Two protons and ten neutrons in the 0h11/2 shell with a Gaussian force: bounds on the lowest I = 15, T = 4 level

Two protons and ten neutrons occupy one j = 11/2 orbit, a finite basis of 24 states. In MeV,
H = −2 n₀ − 1.59 n₁ − 1.69 n₂ − 1.55 n₃ − 1.21 n₄ − 1.48 n₅ − 0.81 n₆ − 1.49 n₇ − 0.52 n₈ − 1.75 n₉ − 0.28 n₁₀ − 3.12 n₁₁,
where n_J counts the pairs of angular momentum J = 0, …, 11 (isospin 1 for even J, 0 for odd). The pair energies come, scaled and rounded, from an attraction ∝ exp(−r²/μ²) that acts only in even partial waves, with μ = 2 in units of the oscillator length. Bound E, the lowest of the six levels with total spin I = 15 and isospin T = 4.

Bounds are rounded outwards (lower ones down, upper ones up), and the certificate's collected terms down. Gaps and percentages come from the printed numbers.

⟨H⟩ depends only on the mean n_J ≥ 0, so minimizing it under any conditions that every state obeys bounds E from below. There are 12·11/2 = 66 pairs, so E ≥ 66·(−3.12) = −205.92. Written as a sum over pairs, T² fixes Y = n₀ + n₂ + n₄ + n₆ + n₈ + n₁₀ at T(T + 1)/2 + 3·12·10/8 = 55. Likewise I² fixes X = 2 n₁ + 6 n₂ + 12 n₃ + 20 n₄ + 30 n₅ + 42 n₆ + 56 n₇ + 72 n₈ + 90 n₉ + 110 n₁₀ + 132 n₁₁ at I(I + 1) + 12·10·j(j + 1) = 240 + 4290 = 4530. These sum rules give −96.20, at n₀ ≈ 27.02, n₁₀ ≈ 27.98 and n₁₁ = 11.

The square of the rank-k multipole operator (k = 2, …, 11) can't be negative. Recoupled into pairs, it is G_k = 12 + 2 Σ R_k(J) n_J ≥ 0, with R_k(J) = −12(−1)^J{11/2 11/2 J; 11/2 11/2 k} (a 6j symbol). The isovector one (k ≥ 1) is G′_k = 36 + 2 (Σ_(J even) − 3 Σ_(J odd)) R_k(J) n_J ≥ 0. The SO(5) quasi-spin Casimir gives n₀ = [(12 − v)(18 − v)/4 + t(t + 1) − 20]/12 at seniority v and reduced isospin t. State counting allows (v, t) = (4, 1) and (4, 0), with n₀ = 5/6 and 2/3, so 2/3 ≤ n₀ ≤ 5/6.

Of these 23 inequalities the minimum violates twelve. Each step imposes the violated one that raises the bound most. Only the closest runners-up are named, and bounds come from the unrounded minima.
1. G₁₁ = 12 − (1352078 n₀ − 1144066 n₁ + 817190 n₂ − 490314 n₃ + 245157 n₄ − 100947 n₅ + 33649 n₆ − 8855 n₇ + 1771 n₈ − 253 n₉ + 23 n₁₀ − n₁₁)/676039 is −42.0 there. Imposing G₁₁ ≥ 0 gives E ≥ −80.45, at n₂ ≈ 0.0306, n₄ ≈ 32.99, n₁₀ ≈ 21.98 and n₁₁ = 11. In its place, G′₃ (which was −66) would give −81.97, G₃ (which was −58) would give −83.68 and G′₁ (which was −44) would give −85.48.
2. G′₁ = 36 − (286 n₀ − 834 n₁ + 262 n₂ − 714 n₃ + 206 n₄ − 498 n₅ + 118 n₆ − 186 n₇ − 2 n₈ + 222 n₉ − 154 n₁₀ + 726 n₁₁)/143 is −44 there. Imposing G′₁ ≥ 0 gives E ≥ −74.63, at n₁ ≈ 3.01, n₂ ≈ 8.47, n₄ ≈ 18.89, n₁₀ ≈ 27.64 and n₁₁ ≈ 7.99. In its place, G₁₀ (which was −20) would give −78.40, G₄ (which was −33) would give −78.94 and G′₄ (which was −25) would give −79.30.
3. G₃ = 12 − (6006 n₀ + 4998 n₁ + 3198 n₂ + 1006 n₃ − 1058 n₄ − 2450 n₅ − 2730 n₆ − 1722 n₇ + 294 n₈ + 2358 n₉ + 2574 n₁₀ − 2178 n₁₁)/3003 is −13.3 there. Imposing G₃ ≥ 0 gives E ≥ −72.28, at n₀ ≈ 3.34, n₃ ≈ 3.26, n₄ ≈ 20.45, n₆ ≈ 5.49, n₁₀ ≈ 25.72 and n₁₁ ≈ 7.74. In its place, G′₄ (which was −24) would give −73.56.
4. Imposing n₀ ≤ 5/6 gives E ≥ −72.21, at n₀ = 5/6, n₂ ≈ 5.91, n₃ ≈ 3.26, n₄ ≈ 14.09, n₆ ≈ 8.92, n₁₀ ≈ 25.25 and n₁₁ ≈ 7.74. In its place, G₉ (which was −3.9) would give −72.24.
5. G₄ = 12 + (6006 n₀ + 4326 n₁ + 1614 n₂ − 1058 n₃ − 2593 n₄ − 2345 n₅ − 525 n₆ + 1659 n₇ + 2373 n₈ + 333 n₉ − 2871 n₁₀ + 1089 n₁₁)/3003 is −19.4 there. Imposing G₄ ≥ 0 gives E ≥ −72.04, at n₀ = 5/6, n₁ ≈ 2.59, n₂ ≈ 10.27, n₃ ≈ 0.455, n₆ ≈ 20.90, n₁₀ ≈ 23.00 and n₁₁ ≈ 7.96. In its place, G′₄ (which was −2.0) would give −72.19.
6. G₅ = 12 − (14586 n₀ + 8466 n₁ − 102 n₂ − 5950 n₃ − 5695 n₄ − 307 n₅ + 4953 n₆ + 4269 n₇ − 2445 n₈ − 5625 n₉ + 4851 n₁₀ − 1089 n₁₁)/7293 is −20.5 there. Imposing G₅ ≥ 0 gives E ≥ −71.39, at n₁ ≈ 0.1258, n₂ ≈ 10.109, n₃ ≈ 3.122, n₄ ≈ 4.495, n₆ ≈ 12.171, n₈ ≈ 7.826, n₁₀ ≈ 20.398 and n₁₁ ≈ 7.752. In its place, G₈ (which was −9.0) would give −71.52.
7. G′₂ = 36 + (10010 n₀ − 27510 n₁ + 7562 n₂ − 15990 n₃ + 2690 n₄ + 210 n₅ − 2590 n₆ + 13314 n₇ − 5110 n₈ + 12090 n₉ − 550 n₁₀ − 18150 n₁₁)/5005 is −1.62 there. Imposing G′₂ ≥ 0 gives E ≥ −71.26, at n₁ ≈ 0.452, n₂ ≈ 9.93, n₃ ≈ 2.19, n₄ ≈ 5.13, n₅ ≈ 0.679, n₆ ≈ 11.43, n₈ ≈ 8.14, n₁₀ ≈ 20.37 and n₁₁ ≈ 7.68. In its place, G₈ (which was −5.6) would give −71.36.
8. G₈ = 12 + (92378 n₀ − 646 n₁ − 47158 n₂ + 4522 n₃ + 36499 n₄ − 15485 n₅ − 25365 n₆ + 36411 n₇ − 22287 n₈ + 7681 n₉ − 1463 n₁₀ + 121 n₁₁)/46189 is −4.93 there. Imposing G₈ ≥ 0 gives E ≥ −71.24, at n₀ ≈ 0.833, n₁ ≈ 0.539, n₂ ≈ 8.16, n₃ ≈ 2.02, n₄ ≈ 6.65, n₅ ≈ 0.767, n₆ ≈ 10.58, n₈ ≈ 8.47, n₁₀ ≈ 20.29 and n₁₁ ≈ 7.67. In its place, n₀ ≥ 2/3 would give −71.24.
Now all 23 hold, and n₀ ≤ 5/6 is no longer tight. For a certificate, subtract the conditions with rounded multipliers, collect terms, and give all 66 pairs the lowest coefficient:
H ≥ H − 0.1919 G₁₁ − 0.2455 G′₁ − 0.2096 G₃ − 0.09151 G₄ − 0.03382 G₅ − 0.07913 G′₂ − 0.005017 G₈ − 1.68 (Y − 55) − 0.006761 (X − 4530)
≥ 104.9584 − 2.6697 n₀ − 2.6688 n₁ − 2.6697 n₂ − 2.6690 n₃ − 2.6698 n₄ − 2.6691 n₅ − 2.6698 n₆ − 2.5559 n₇ − 2.6697 n₈ − 2.0411 n₉ − 2.6696 n₁₀ − 2.6694 n₁₁
≥ 104.9584 − 66·2.6698 ≥ −71.25. The unrounded certificate, which isn't printed, proves the stronger −71.24.
Leaving out one group at a time, the linear program falls to −77.59 without the G′_k, to −74.85 without the odd-rank G_k and to −72.15 without the even-rank G_k, and can spare seniority.

Trial states in this sector bound E from above. One of greatest G₂, with n_J ≈ 0.83, 0.62, 4.21, 0.90, 7.26, 1.53, 10.22, 1.73, 13.52, 2.45, 18.96, 3.75, gives E ≤ −61.43. The best I = 15, T = 4 vector in 20 determinants (40 ms), with n_J ≈ 0.83, 0.53, 4.19, 0.95, 6.92, 1.21, 10.83, 1.84, 13.85, 2.66, 18.36, 3.81, gives E ≤ −61.63. The best vector's excess of 9.62 MeV over −71.25 comes from the certificate's terms (multiplier times value in the unrounded state), led by 0.2455·18.7 for G′₁ (48%), 0.6287·2.66 for n₉ (17%), 0.07913·17.6 for G′₂ (14%), 0.1919·3.96 for G₁₁ (8%) and 0.2096·2.57 for G₃ (6%).

For O of the form a†a†a† (T1) or a†a†a (T2), the three-body terms of O†O + OO† ≥ 0 cancel, which leaves 61 matrix conditions on the n_J, of size ≤ 12. Step 8 violates 29, above all T2 at rank 7/2 and isospin 1/2. That one implies 15 n₀ − 10 n₁ + 12 n₂ − 8 n₃ + 16 n₄ + 5 n₆ + 10 n₇ + 9 n₈ + 94 n₉ − 20 n₁₀ − 31 n₁₁ ≥ 0, where step 8 has −319, and this cut alone gives −68.80. With all 61, a minimum (uncertified) has n_J ≈ 0.83, 0.49, 5.42, 1.00, 7.58, 1.21, 9.70, 1.33, 12.54, 2.14, 18.93, 4.83.
conditions | E ≥ | gap | time
sum rules | −96.20 | 1217% | <1 ms
linear program | −71.24 | 338% | 8 ms
+ T1 | −68.23 | 232% | 50 ms
+ T2 | −64.60 | 105% | 0.1 s
Gaps to the upper bound are shares of the 2.84 MeV spread of the pair energies. So −64.60 ≤ E ≤ −61.63 MeV, with the lower bound from the T2 row, whose own certificate isn't printed.

Adding ⟨H⟩ ≤ −61.63 and extremizing each n_J encloses its mean in the true lowest state.
J | linear program | + T1, T2
0 | 0.66 to 0.84 | 0.66 to 0.84
1 | 0.00 to 2.95 | 0.04 to 1.44
2 | 0.23 to 8.42 | 2.73 to 5.88
3 | 0.00 to 4.41 | 0.20 to 2.29
4 | 3.74 to 12.68 | 5.69 to 9.71
5 | 0.00 to 5.26 | 0.44 to 2.86
6 | 5.11 to 17.24 | 8.59 to 13.53
7 | 0.00 to 6.76 | 0.74 to 3.79
8 | 8.15 to 21.38 | 12.02 to 17.83
9 | 0.00 to 8.79 | 1.29 to 4.61
10 | 12.20 to 21.34 | 15.60 to 19.49
11 | 1.89 to 7.68 | 3.16 to 4.92